Three lower bounds compared for a quartic potential on the line

(a) A particle on the line has H = −d²/dx² + V with V = x⁴ − x² + 9|x| (ħ²/2m = 1). E₀ is its lowest energy among odd states. Bound E₀ by a solvable potential, by a factorization and by Temple's inequality.
(b) As in (a), with V = x⁴ − 4x² + 9|x|.

Bounds are rounded outwards (lower ones down, upper ones up), and energy variances are rounded up. Gaps, percentages and ratios of misses come from the rounded numbers as printed.

(a) Writing ψ = xf(|x|) makes f a radial function in 3 dimensions, with ∇²f = f″ + 2f′/x and weight x². Below, x stands for |x|.

The isotonic potential V₀ = 144x²/25 − 9/(100x²) has levels eₙ = (12/5)(4n + 14/5). Since
  x²(V − V₀ − 4097/1350) = x⁶ − 169x⁴/25 + 9x³ − 4097x²/1350 + 9/100 = (x − 1/3)²[(x − 4/3)²(x² + 3133x/960 + 3133/7200) + 67x³/960 + 91x²/1440] + 59/14580 ≥ 0
min–max gives E₀ ≥ 168/25 + 4097/1350 = 13169/1350.

For real W(x), integrating ‖f′ + Wf‖² by parts gives H = A†A + U, with A = d/dx + W and U = V + div W − W², where div W = W′ + 2W/x (it is enough to treat f that vanish near x = 0). As A†A ≥ 0, E₀ ≥ inf U, and a number lies under U if the difference can be written with no negative term. With W = bx + a, U = x⁴ − (b² + 1)x² + (9 − 2ab)x + 3b − a² + 2a/x, and inf U is largest near a = 0.280 and b = 2.17. For W = 54x/25 + 7/25,
  div W = 162/25 + 14/(25x) and W² = 2916x²/625 + 756x/625 + 49/625
  U = x⁴ − 3541x²/625 + 4869x/625 + 4001/625 + 14/(25x)
  x(U − 301/30) = x⁵ − 3541x³/625 + 4869x²/625 − 13619x/3750 + 14/25 = (x − 2/5)²[(x − 1)²(x + 9/5) + (x − 13/10)² + x/600 + 1/100] + 191x³/15000 + 7x²/1875 ≥ 0
so E₀ ≥ 301/30 > 10.03.

Let E₁ be the next level in this sector. The isotonic potential V₀ = 49x²/9 − 5/(36x²) has levels eₙ = (7/3)(4n + 8/3). Since
  x²(V − V₀ − 10/3) = x⁶ − 58x⁴/9 + 9x³ − 10x²/3 + 5/36 = x(x − 1/3)²[x(x − 1)² + (8/3)(x − 4/3)² + 1/9] + (47/81)(x − 131/282)² + 937/68526 ≥ 0
min–max gives E₁ ≥ 140/9 + 10/3 = 170/9. If E₁ ≥ ρ, then (H − E₀)(H − ρ) ≥ 0, so a state of mean energy η < ρ and variance σ² gives Temple's bounds η − σ²/(ρ − η) ≤ E₀ ≤ η.

For f = (1 + 3x)φ with φ = e^(−3x), (H − 11)f = (3x⁵ + x⁴ − 3x³ + 26x² − 51x + 16)φ. Averaging over the normalized φ², ⟨xⁿ⁺¹⟩/⟨xⁿ⟩ = (n + 3)/6, so ⟨x⟩ = 1/2, ⟨x²⟩ = 1/3, ⟨x³⟩ = 5/18, ⟨x⁴⟩ = 5/18, ⟨x⁵⟩ = 35/108, ⟨x⁶⟩ = 35/81, ⟨x⁷⟩ = 35/54, ⟨x⁸⟩ = 175/162, ⟨x⁹⟩ = 1925/972 and ⟨x¹⁰⟩ = 1925/486. Then
  ‖f‖² = ⟨9x² + 6x + 1⟩ = 3 + 3 + 1 = 7
  (f, (H − 11)f) = ⟨9x⁶ + 6x⁵ − 8x⁴ + 75x³ − 127x² − 3x + 16⟩ = 35/9 + 35/18 − 20/9 + 125/6 − 127/3 − 3/2 + 16 = −61/18
  ‖(H − 11)f‖² = ⟨9x¹⁰ + 6x⁹ − 17x⁸ + 150x⁷ − 245x⁶ − 162x⁵ + 1014x⁴ − 2748x³ + 3433x² − 1632x + 256⟩ = 1925/54 + 1925/162 − 2975/162 + 875/9 − 8575/81 − 105/2 + 845/3 − 2290/3 + 3433/3 − 816 + 256 = 5726/81
so η = 11 + (−61/18)/7 = 1325/126 and σ² = (5726/81)/7 − (61/126)² < 9.87. Thus E₀ ≥ 1325/126 − 9.87/(170/9 − 1325/126) > 9.33.

So 10.03 ≤ E₀ ≤ 10.52, a gap of 4.8% of the height above the bottom of the well. Numerically (uncertified) E₀ ≈ 10.168. On the same scale the lower bounds 9.75, 10.03 and 9.33 miss it by 4.1%, 1.4% and 8.2%, and the upper by 3.5%. Here the factorization comes 0.418/0.138 ≈ 3.0 times closer than the solvable potential.

(b) The isotonic potential V₀ = 169x²/64 − 135/(1024x²) has levels eₙ = (13/8)(4n + 43/16). Since
  x²(V − V₀ − 101/30) = x⁶ − 425x⁴/64 + 9x³ − 101x²/30 + 135/1024 = (x − 5/4)²[x(x − 2/5)²(x + 1232/375) + (1189/2500)(x − 5/12)² + 71x/12500 + 13/7200] + 11x⁵/750 + 23x⁴/8000 ≥ 0
min–max gives E₀ ≥ 559/128 + 101/30 = 14849/1920.

With W = bx + a, U = x⁴ − (b² + 4)x² + (9 − 2ab)x + 3b − a² + 2a/x, and inf U is largest near a = 0.276 and b = 1.42. For W = 29x/20 + 1/4,
  div W = 87/20 + 1/(2x) and W² = 841x²/400 + 29x/40 + 1/16
  U = x⁴ − 2441x²/400 + 331x/40 + 343/80 + 1/(2x)
  x(U − 787/100) = x⁵ − 2441x³/400 + 331x²/40 − 1433x/400 + 1/2 = (x − 1/3)²[(x − 5/4)²(x + 671/2400) + (6929/2400)(x − 2449/2132)²] + (961/8856)(x − 79/155)² ≥ 0
so E₀ ≥ 787/100 = 7.87.

The isotonic potential V₀ = 49x²/16 − 231/(6400x²) has levels eₙ = (7/4)(4n + 117/40). Since
  x²(V − V₀ − 2) = x⁶ − 113x⁴/16 + 9x³ − 2x² + 231/6400 = (x − 3/2)²[(x − 1/4)²(x² + 539x/225 + 77/300) + 76x³/81 + x²/90] + 673x⁵/4050 + 61x⁴/1080 ≥ 0
min–max gives E₁ ≥ 1939/160 + 2 = 2259/160 > 14.

For f = (1 + 3x)φ with φ = e^(−3x), (H − 9)f = (3x⁵ + x⁴ − 12x³ + 23x² − 45x + 18)φ. Averaging over the normalized φ², ⟨xⁿ⁺¹⟩/⟨xⁿ⟩ = (n + 3)/6, so ⟨x⟩ = 1/2, ⟨x²⟩ = 1/3, ⟨x³⟩ = 5/18, ⟨x⁴⟩ = 5/18, ⟨x⁵⟩ = 35/108, ⟨x⁶⟩ = 35/81, ⟨x⁷⟩ = 35/54, ⟨x⁸⟩ = 175/162, ⟨x⁹⟩ = 1925/972 and ⟨x¹⁰⟩ = 1925/486. Then
  ‖f‖² = ⟨9x² + 6x + 1⟩ = 3 + 3 + 1 = 7
  (f, (H − 9)f) = ⟨9x⁶ + 6x⁵ − 35x⁴ + 57x³ − 112x² + 9x + 18⟩ = 35/9 + 35/18 − 175/18 + 95/6 − 112/3 + 9/2 + 18 = −26/9
  ‖(H − 9)f‖² = ⟨9x¹⁰ + 6x⁹ − 71x⁸ + 114x⁷ − 80x⁶ − 534x⁵ + 1645x⁴ − 2502x³ + 2853x² − 1620x + 324⟩ = 1925/54 + 1925/162 − 12425/162 + 665/9 − 2800/81 − 3115/18 + 8225/18 − 695 + 951 − 810 + 324 = 10375/162
so η = 9 + (−26/9)/7 = 541/63 and σ² = (10375/162)/7 − (26/63)² < 8.98. Thus E₀ ≥ 541/63 − 8.98/(14 − 541/63) > 6.92.

So 7.87 ≤ E₀ ≤ 8.59, a gap of 8.9% of the height above the bottom of the well. Numerically (uncertified) E₀ ≈ 8.086. On the same scale the lower bounds 7.73, 7.87 and 6.92 miss it by 4.4%, 2.7% and 14%, and the upper by 6.2%. Here the factorization comes 0.356/0.216 ≈ 1.6 times closer than the solvable potential.